The order of the low levels of two electrons on charges 3/2 and 5/4 at R = 3 bohr

Two electrons move in the continuum around fixed point charges: X(1) and X(2) are a distance R apart, where R = 3. In atomic units Ĥ = h₁ + h₂ + 1/r₁₂, with h = −∇²/2 − (3/2)/r_X(1) − (5/4)/r_X(2). Energies omit the Coulomb energy among the centres, (15/8)/3 = 0.625. The point group is C∞v, of whose rotations about the z axis only multiples of 45° are used to sort the states. Levels are numbered 1¹Σ⁺, 2¹Σ⁺, … in each sector. How much of their order can be proved?

Bounds are rounded outwards (lower ones down, upper ones up). Gaps come from the printed numbers.

The states of h below −0.19 are counted by the eigenvalues above 1 of its Birman–Schwinger kernel. Expanding that in 1300 Sturmians, with a bound on the rest, shows that eigenvalue number 30 is at most 0.968, so there are only 29: 9×σ + 6×π + 3×δ + φ. Gaussian orbitals |i⟩ approximate those, and 3×σ + 2×π more allow for correlation. Bounds on their residuals prove h ≥ Σ eᵢ|i⟩⟨i| − 0.19(1 − P), where P projects on all 36. These are the main ones used below, with their radius about the centre of charge, their mean inverse distance from each kind of centre (which shows where they sit) and their e:

orbital | √⟨r²⟩ | ⟨1/r_X(1)⟩ | ⟨1/r_X(2)⟩ | e
1σ | 1.69 | 1.40 | 0.41 | −1.5625
2σ | 2.02 | 0.48 | 1.21 | −1.2507
1π | 2.90 | 0.41 | 0.37 | −0.6588
3σ | 4.07 | 0.39 | 0.26 | −0.5480
4σ | 3.0 | 0.46 | 0.47 | −0.5459
5σ | 4.8 | 0.26 | 0.35 | −0.4558

Without repulsion a configuration has its bare energy, the sum of its e. A state with an electron outside P is only known to lie above −1.5625 − 0.19 = −1.7525, a ceiling on every bound from these orbitals. Bazley's projection restores part of the repulsion: by Cauchy–Schwarz, 1/r₁₂ is at least the operator that is (Q r₁₂ Q)⁻¹ on a set Q of configurations and 0 elsewhere, so that replacement lowers every level. Here Q holds all 1296 products, and the true Ĥ in the same space gives upper bounds (13 s). Each gap is relative to the level's distance below the one-electron ion at −1.562.

level | leading configuration (uncertified) | its bare energy | lower | upper | gap
1¹Σ⁺ | (1σ)² 48% | −1.5625 − 1.5625 = −3.1250 | −2.547 | −2.534 | 1.3%
1³Σ⁺ | 1σ 2σ 99% | −1.5625 − 1.2507 = −2.8132 | −2.479 | −2.474 | 0.55%
2¹Σ⁺ | 1σ 2σ 43% | −1.5625 − 1.2507 = −2.8132 | −2.257 | −2.204 | 8.3%
1³Π | 1σ 1π 86% | −1.5625 − 0.6588 = −2.2213 | −1.899 | −1.893 | 1.8%
3¹Σ⁺ | (2σ)² 51% | −1.2507 − 1.2507 = −2.5014 | −1.895 | −1.865 | 9.9%
1¹Π | 1σ 1π 76% | −1.5625 − 0.6588 = −2.2213 | −1.880 | −1.872 | 2.6%
2³Σ⁺ | 1σ 3σ 65% | −1.5625 − 0.5480 = −2.1105 | −1.854 | −1.850 | 1.4%
4¹Σ⁺ | 1σ 3σ 31% | −1.5625 − 0.5480 = −2.1105 | −1.841 | −1.827 | 5.3%
3³Σ⁺ | 1σ 5σ 35% | −1.5625 − 0.4558 = −2.0183 | −1.809 | −1.802 | 2.9%
5¹Σ⁺ | 1σ 5σ 28% | −1.5625 − 0.4558 = −2.0183 | −1.784 | −1.769 | 7.2%
4³Σ⁺ | 1σ 4σ 41% | −1.5625 − 0.5459 = −2.1084 | −1.775 | −1.766 | 4.4%

The same calculation puts every other level at −1.758 or above, so exactly 5·1 + 1·2 + 4·3 + 1·6 = 25 states lie lower, counting each level's spin and spatial degeneracy. The proved order is 1¹Σ⁺ < 1³Σ⁺ < 2¹Σ⁺ < {1³Π, 3¹Σ⁺, 1¹Π} < 2³Σ⁺ < 4¹Σ⁺ < 3³Σ⁺ < {5¹Σ⁺, 4³Σ⁺}, with chains of overlapping enclosures in braces. Within braces, 1³Π lies below 1¹Π.

Separate Temple–Lehmann bounds with correlated Gaussians narrow 1¹Σ⁺ to [−2.5363061, −2.5362920], 1³Σ⁺ to [−2.47488481, −2.47488206], 2¹Σ⁺ to [−2.213067, −2.213023] and 1³Π to [−1.894534, −1.894354].

Where one configuration makes up at least half of both a triplet and a singlet of the same symmetry, the best of these enclosures test Hund's rule. The means are those of the pure configuration in each spin:

configuration | levels | ⟨r₁₂⟩ | ⟨1/r₁₂⟩ | singlet − triplet | lower level
1σ 1π | 1³Π, 1¹Π | 3.18, 2.95 | 0.370, 0.436 | [0.014354, 0.022534] | triplet